Ten neutrons in the 0j15/2 shell with a quadrupole force: bounds on the lowest I = 0 level

Ten neutrons occupy one j = 15/2 orbit, a finite basis of 16 states. In MeV,
H = −n₀ − 0.86 n₂ − 0.56 n₄ − 0.17 n₆ + 0.22 n₈ + 0.48 n₁₀ + 0.43 n₁₂ − 0.14 n₁₄,
where n_J counts the pairs of angular momentum J = 0, 2, …, 14. The pair energies are those of a pure quadrupole–quadrupole attraction, rounded. Bound E, the lowest of the six levels with total spin I = 0.

After allowing for any numerical error, bounds are rounded outwards (lower ones down, upper ones up), and the certificate's collected terms down. Gaps and percentages come from the printed numbers.

⟨H⟩ depends only on the mean n_J ≥ 0, so minimizing it under any conditions that every state obeys bounds E from below. There are 10·9/2 = 45 pairs, so E ≥ 45·(−1) = −45. Written as a sum over pairs, I² fixes X = 6 n₂ + 20 n₄ + 42 n₆ + 72 n₈ + 110 n₁₀ + 156 n₁₂ + 210 n₁₄ at I(I + 1) + 10·8·j(j + 1) = 5100. These sum rules give −24.12, at n₀ = 145/7 and n₁₄ = 170/7.

The square of the rank-k multipole operator (k = 2, …, 15) can't be negative. Recoupled into pairs, it is G_k = 10 + 2 Σ R_k(J) n_J ≥ 0, with R_k(J) = −16{15/2 15/2 J; 15/2 15/2 k} (a 6j symbol). The six holes form pairs too. In a channel of w = 2J + 1 states, reordering the operators counts h_J = n_J + w(1 − 2·10/16) ≥ 0 of them, so n₀ ≥ 1/4, n₂ ≥ 5/4, n₄ ≥ 9/4, n₆ ≥ 13/4, n₈ ≥ 17/4, n₁₀ ≥ 21/4, n₁₂ ≥ 25/4 and n₁₄ ≥ 29/4. With v particles unpaired (the seniority), the quasi-spin Casimir gives n₀ = (10 − v)(8 − v)/32. The levels divide into 1 with v = 0, 2 with v = 4 and 3 with v = 6, so n₀ ≤ 5/2.

Of these 23 inequalities the minimum violates 14. Each step imposes the violated one that raises the bound most. Only the closest runners-up are named, and bounds come from the unrounded minima.
1. G₃ = 10 − (881790 n₀ + 642694 n₂ + 194470 n₄ − 236642 n₆ − 400722 n₈ − 164970 n₁₀ + 294294 n₁₂ + 248430 n₁₄)/440895 is −45.1 there. Imposing G₃ ≥ 0 gives E ≥ −11.60, at n₄ ≈ 11.70, n₆ ≈ 12.66 and n₁₄ ≈ 20.64. In its place, G₁₅ (which was −31) would give −13.20, G₅ (which was −53) would give −17.02 and n₁₀ ≥ 21/4 would give −18.71.
2. Imposing n₁₂ ≥ 25/4 gives E ≥ −6.99, at n₄ ≈ 9.16, n₆ ≈ 13.53, n₁₂ = 25/4 and n₁₄ ≈ 16.06. In its place, G₄ (which was −23) would give −7.65, n₁₀ ≥ 21/4 would give −8.76 and n₈ ≥ 17/4 would give −10.80.
3. G₄ = 10 + (529074 n₀ + 297882 n₂ − 57214 n₄ − 233478 n₆ − 82278 n₈ + 179010 n₁₀ + 85722 n₁₂ − 248430 n₁₄)/264537 is −17.0 there. Imposing G₄ ≥ 0 gives E ≥ −4.11, at n₀ ≈ 5.84, n₆ ≈ 7.73, n₈ ≈ 10.79, n₁₂ = 25/4 and n₁₄ ≈ 14.40. In its place, n₁₀ ≥ 21/4 would give −4.16.
4. Imposing n₁₀ ≥ 21/4 gives E ≥ −3.04, at n₀ ≈ 4.65, n₆ ≈ 13.02, n₈ ≈ 2.34, n₁₀ = 21/4, n₁₂ = 25/4 and n₁₄ ≈ 13.49. In its place, G₅ (which was −11) would give −3.06.
5. G₇ ≈ 10 − 2 n₀ + 0.0706 n₂ + 0.7365 n₄ − 0.6279 n₆ + 0.0953 n₈ + 0.3192 n₁₀ − 0.4519 n₁₂ − 0.3395 n₁₄ is −13.0 there. Imposing G₇ ≥ 0 gives E ≥ −2.88, at n₂ ≈ 5.86, n₄ ≈ 0.912, n₆ ≈ 9.22, n₈ ≈ 4.13, n₁₀ = 21/4, n₁₂ = 25/4 and n₁₄ ≈ 13.38. In its place, n₈ ≥ 17/4 would give −2.89.
6. Imposing n₄ ≥ 9/4 gives E ≥ −2.87, at n₀ ≈ 0.683, n₂ ≈ 4.38, n₄ = 9/4, n₆ ≈ 8.48, n₈ ≈ 4.33, n₁₀ = 21/4, n₁₂ = 25/4 and n₁₄ ≈ 13.37. In its place, G₁₀ (which was −3.4) would give −2.87.
Now all 23 hold. For a certificate, subtract the conditions with rounded multipliers, collect terms, and give all 45 pairs the lowest coefficient:
H ≥ H − 0.475 G₃ − 0.5682 h₁₂ − 0.184 G₄ − 0.2032 h₁₀ − 0.0112 G₇ − 0.009928 h₄ − 0.003332 (X − 5100)
≥ 14.9315 − 0.3956 n₀ − 0.3956 n₂ − 0.3956 n₄ − 0.3955 n₆ − 0.3955 n₈ − 0.3956 n₁₀ − 0.3955 n₁₂ − 0.3955 n₁₄
≥ 14.9315 − 45·0.3956 ≥ −2.88. The unrounded certificate, which isn't printed, proves the stronger −2.87.
Leaving out one group at a time, the linear program falls to −6.10 without the odd-rank G_k, to −3.41 without the hole pairs and to −3.21 without the even-rank G_k, and can spare seniority.

Trial states in this sector bound E from above. The one of seniority 0, with n_J ≈ 2.50, 1.79, 3.21, 4.64, 6.07, 7.50, 8.93, 10.36, gives E ≤ 0.71. The best I = 0 vector in 338 determinants (40 ms), with n_J ≈ 1.49, 1.65, 5.17, 5.09, 6.25, 5.83, 7.74, 11.78, gives E ≤ −0.81. (A state of greatest G₂ does as well, to two decimals.) The best vector's excess of 2.07 MeV over −2.88 comes from the certificate's terms (multiplier times value in the unrounded state), led by 0.5682·1.49 for h₁₂ (41%), 0.475·1.12 for G₃ (26%), 0.184·2.68 for G₄ (24%) and 0.2032·0.583 for h₁₀ (6%).

For O of the form a†a†a† (T1) or a†a†a (T2), the three-body terms of O†O + OO† ≥ 0 cancel, which leaves 40 matrix conditions on the n_J, of size ≤ 8. Step 6 violates 27, above all T2 at rank 7/2. That one implies −41 n₀ − 38 n₂ + 124 n₄ − 35 n₆ + 72 n₈ + 3 n₁₀ − 9 n₁₂ − 26 n₁₄ ≥ 0, where step 6 has −289, and this cut alone gives −2.85. With all 40, a minimum (uncertified) has n_J ≈ 1.08, 2.30, 4.93, 5.32, 6.00, 5.87, 7.60, 11.91.
conditions | E ≥ | gap | time
sum rules | −24.12 | 613% | <1 ms
linear program | −2.87 | 54% | 6 ms
+ T1 | −1.85 | 27% | 40 ms
+ T2 | −0.99 | 4.7% | 90 ms
Gaps to the upper bound are shares of the 3.80 MeV of binding below 2.99, the mean energy of all states. So −0.99 ≤ E ≤ −0.81 MeV, with the lower bound from the T2 row, whose own certificate isn't printed.

Nearby spins have these numbers of levels, two lower bounds and upper bound.
I | levels | linear program | + T1, T2 | E ≤
0 | 6 | −2.87 | −0.99 | −0.81
1 | 2 | −2.85 | −0.97 | 2.58
2 | 11 | −2.85 | −0.96 | −0.74
3 | 9 | −2.83 | −0.94 | 0.49
4 | 17 | −2.80 | −0.90 | −0.60
5 | 13 | −2.77 | −0.86 | 0.60
6 | 22 | −2.73 | −0.80 | −0.39
7 | 17 | −2.67 | −0.74 | 0.71
The ground state lies at or below −0.81. Run on all 30 possible spins, listed or not, the linear program leaves I ≤ 20 for it, the least bound among the rest being −0.61 at I = 21. Adding T1 and T2 leaves I ≤ 5, the least bound among the rest being −0.80 at I = 6.